Two-sided bounds for a Dirac particle in the Gaussian well

In the continuum in two dimensions (ħ = c = 1, unit mass), the radial Dirac equations are G′ + κG/r = (1 + E − V)F and F′ − κF/r = (1 − E + V)G, with V = −0.8e^(−0.005r²). Bound the lowest level above −1 for κ = −1/2, κ = −3/2 and κ = 1/2. Errors are relative to the binding energy 1 − E.

Bounds are rounded outwards (lower ones down, upper ones up). Errors come from the printed numbers.

Eliminating F shows that Q = ∫[(G′ + κG/r)²/(1 + E − V) + (1 − E + V)G²] dr vanishes on an eigenfunction. Its denominator is positive for E > −1, as V ≤ 0. Completing the square with any guess y(r) for −F/G gives Q ≥ ∫(1 + y²)(L − E)G² dr, where L = V + (1 − y² + y′ − 2κy/r)/(1 + y²). So E ≥ inf L. Since Q falls as E rises, any G with Q < 0 at a trial energy under 1 puts a level below it (Talman's minimax). Averages are taken in G². From a simple start, and with coefficients from convex optimization, each step adds the term that does best and can be rounded and proved in interval arithmetic, with near ties going to the shorter formula. A few of the others, picked by rank, are compared with it, using unrounded and uncertified optima. The tables give L at a few radii, the lower bound's error, and the time to round and prove it. Errors are measured from the middle of a validated node count's interval.

Take κ = −1/2.
1. With y = 0.1, L = V + (0.99 + 0.1/r)/1.01 ≥ 0.244, tightest at r ≈ 2.3.
2. Adding r/√(100 + r²) removes 91% of the error. That gain would be 94% as large with e^(−0.1r) and 32% with r/(0.25 + r²). The constant drops out. With y = 0.44r/√(100 + r²), y′ + y/r = 0.44(200 + r²)/(100 + r²)^(3/2) and L ≥ 0.283, tightest at r ≈ 3.4.
3. Adding r/(100 + r²) removes 69% of the error. That gain would be 97% as large with r/√(25 + r²) and 2.2% with r/√(0.01 + r²). With y = 0.745r/√(100 + r²) − 3.1r/(100 + r²), y′ + y/r = 0.745(200 + r²)/(100 + r²)^(3/2) − 620/(100 + r²)² and L ≥ 0.2857, tightest at r ≈ 3.5.
4. Adding r/√(25 + r²) removes 51% of the error. That gain would be 91% as large with r/(25 + r²) and 1.9% with r/(0.1 + r). With y = 0.77r/√(100 + r²) − 2.8r/(100 + r²) − 0.0292r/√(25 + r²), y′ + y/r = 0.77(200 + r²)/(100 + r²)^(3/2) − 560/(100 + r²)² − 0.0292(50 + r²)/(25 + r²)^(3/2) and L ≥ 0.28632, tightest at r ≈ 0 and 4.2.
A node count gives 0.2869076 < E < 0.2869077.
step | L(0.3) | L(1.4) | L(2.8) | L(4.7) | L(8) | error | time
1 | 0.511 | 0.259 | 0.246 | 0.285 | 0.412 | 6.0% | 10 ms
2 | 0.2879 | 0.2864 | 0.2835 | 0.2860 | 0.3300 | 0.55% | 60 ms
3 | 0.2870 | 0.2866 | 0.2859 | 0.2865 | 0.3037 | 0.17% | 0.1 s
4 | 0.28633 | 0.28655 | 0.28661 | 0.28643 | 0.2990 | 0.082% | 0.2 s
G = √r e^(−0.32r) has ⟨V⟩ ≈ −0.74755 and ⟨0.32²/(1.303 − V)⟩ ≈ 0.05000, whose sum is below −0.697, so E ≤ 0.303 (2.3%). G = √r e^(−0.953√(r² + 100)) has ⟨V⟩ ≈ −0.75618399 and ⟨(0.953r/√(100 + r²))²/(1.286943 − V)⟩ ≈ 0.04312650, whose sum is below −0.713057, so E ≤ 0.286943 (0.0050%). The Schrödinger equation gives about 0.2869250, rest mass included, which only the node count excludes.

Take κ = −3/2.
1. With y = 0.2, L = V + (0.96 + 0.6/r)/1.04 ≥ 0.327, tightest at r ≈ 4.3.
2. Adding r/(400 + r²) removes 92% of the error. That gain would be 92% as large with r/√(100 + r²). The constant drops out. With y = 17.4r/(400 + r²), y′ + 3y/r = 34.8(800 + r²)/(400 + r²)² and L ≥ 0.366, tightest at r ≈ 4.8.
3. Adding r/(100 + r²) removes 79% of the error. That gain would be 98% as large with r/√(100 + r²). With y = 22.6r/(400 + r²) − 1.43r/(100 + r²), y′ + 3y/r = 45.2(800 + r²)/(400 + r²)² − 2.86(200 + r²)/(100 + r²)² and L ≥ 0.3688, tightest at r ≈ 0 and 5.6.
A node count gives 0.36954988 < E < 0.36954989.
step | L(1) | L(2.8) | L(4.4) | L(6.4) | L(9) | error | time
1 | 0.704 | 0.360 | 0.328 | 0.361 | 0.454 | 6.7% | 10 ms
2 | 0.3733 | 0.3693 | 0.3662 | 0.3697 | 0.3946 | 0.56% | 50 ms
3 | 0.36894 | 0.36937 | 0.36911 | 0.36908 | 0.37753 | 0.12% | 0.2 s
G = r^(3/2) e^(−0.43r) has ⟨V⟩ ≈ −0.70508 and ⟨0.43²/(1.384 − V)⟩ ≈ 0.08867, whose sum is below −0.616, so E ≤ 0.384 (2.3%). G = r^(3/2) e^(−1.37√(r² + 225)) has ⟨V⟩ ≈ −0.713723826 and ⟨(1.37r/√(225 + r²))²/(1.369553 − V)⟩ ≈ 0.083275925, whose sum is below −0.630447, so E ≤ 0.369553 (0.00049%).

Take κ = 1/2.
1. With y = −0.94/r + 0.17, y′ − y/r = 1.88/r² − 0.17/r and L ≥ 0.327, tightest at r ≈ 0 and 4.1.
2. Adding r/(400 + r²) removes 95% of the error. That gain would be 98% as large with e^(−0.1r). With y = −0.88/r − 0.03 + 18.8r/(400 + r²), y′ − y/r = 1.76/r² + 0.03/r − 37.6r²/(400 + r²)² and L ≥ 0.3645, tightest at r ≈ 2.0 and 5.4.
3. Adding r/(100 + r²) removes 78% of the error. That gain would be 96% as large with r/√(100 + r²). With y = −0.9233/r + 0.003 + 23r/(400 + r²) − 1.812r/(100 + r²), y′ − y/r = 1.8466/r² − 0.003/r − 46r²/(400 + r²)² + 3.624r²/(100 + r²)² and L ≥ 0.36597, tightest at r ≈ 2.8 and 6.1.
A node count gives 0.36638770 < E < 0.36638771.
step | L(1) | L(2.7) | L(4.3) | L(6.3) | L(9) | error | time
1 | 0.533 | 0.356 | 0.328 | 0.364 | 0.462 | 6.2% | 80 ms
2 | 0.3758 | 0.3652 | 0.3652 | 0.3653 | 0.3822 | 0.30% | 0.2 s
3 | 0.36827 | 0.36597 | 0.36618 | 0.36599 | 0.37140 | 0.066% | 0.3 s
G = r^(3/2) e^(−0.43r) has ⟨V⟩ ≈ −0.70508 and ⟨(2/r − 0.43)²/(1.381 − V)⟩ ≈ 0.08557, whose sum is below −0.619, so E ≤ 0.381 (2.3%). G = r^(3/2) e^(−1.37√(r² + 225)) has ⟨V⟩ ≈ −0.713723826 and ⟨(2/r − 1.37r/√(225 + r²))²/(1.36639 − V)⟩ ≈ 0.080113773, whose sum is below −0.63361, so E ≤ 0.36639 (0.00036%).

Without the node counts, the best bounds above put E(−3/2) − E(−1/2) between 0.0818 and 0.0833, and E(1/2) − E(−3/2) between −0.0036 and −0.0024, which fixes the sign of this spin–orbit splitting.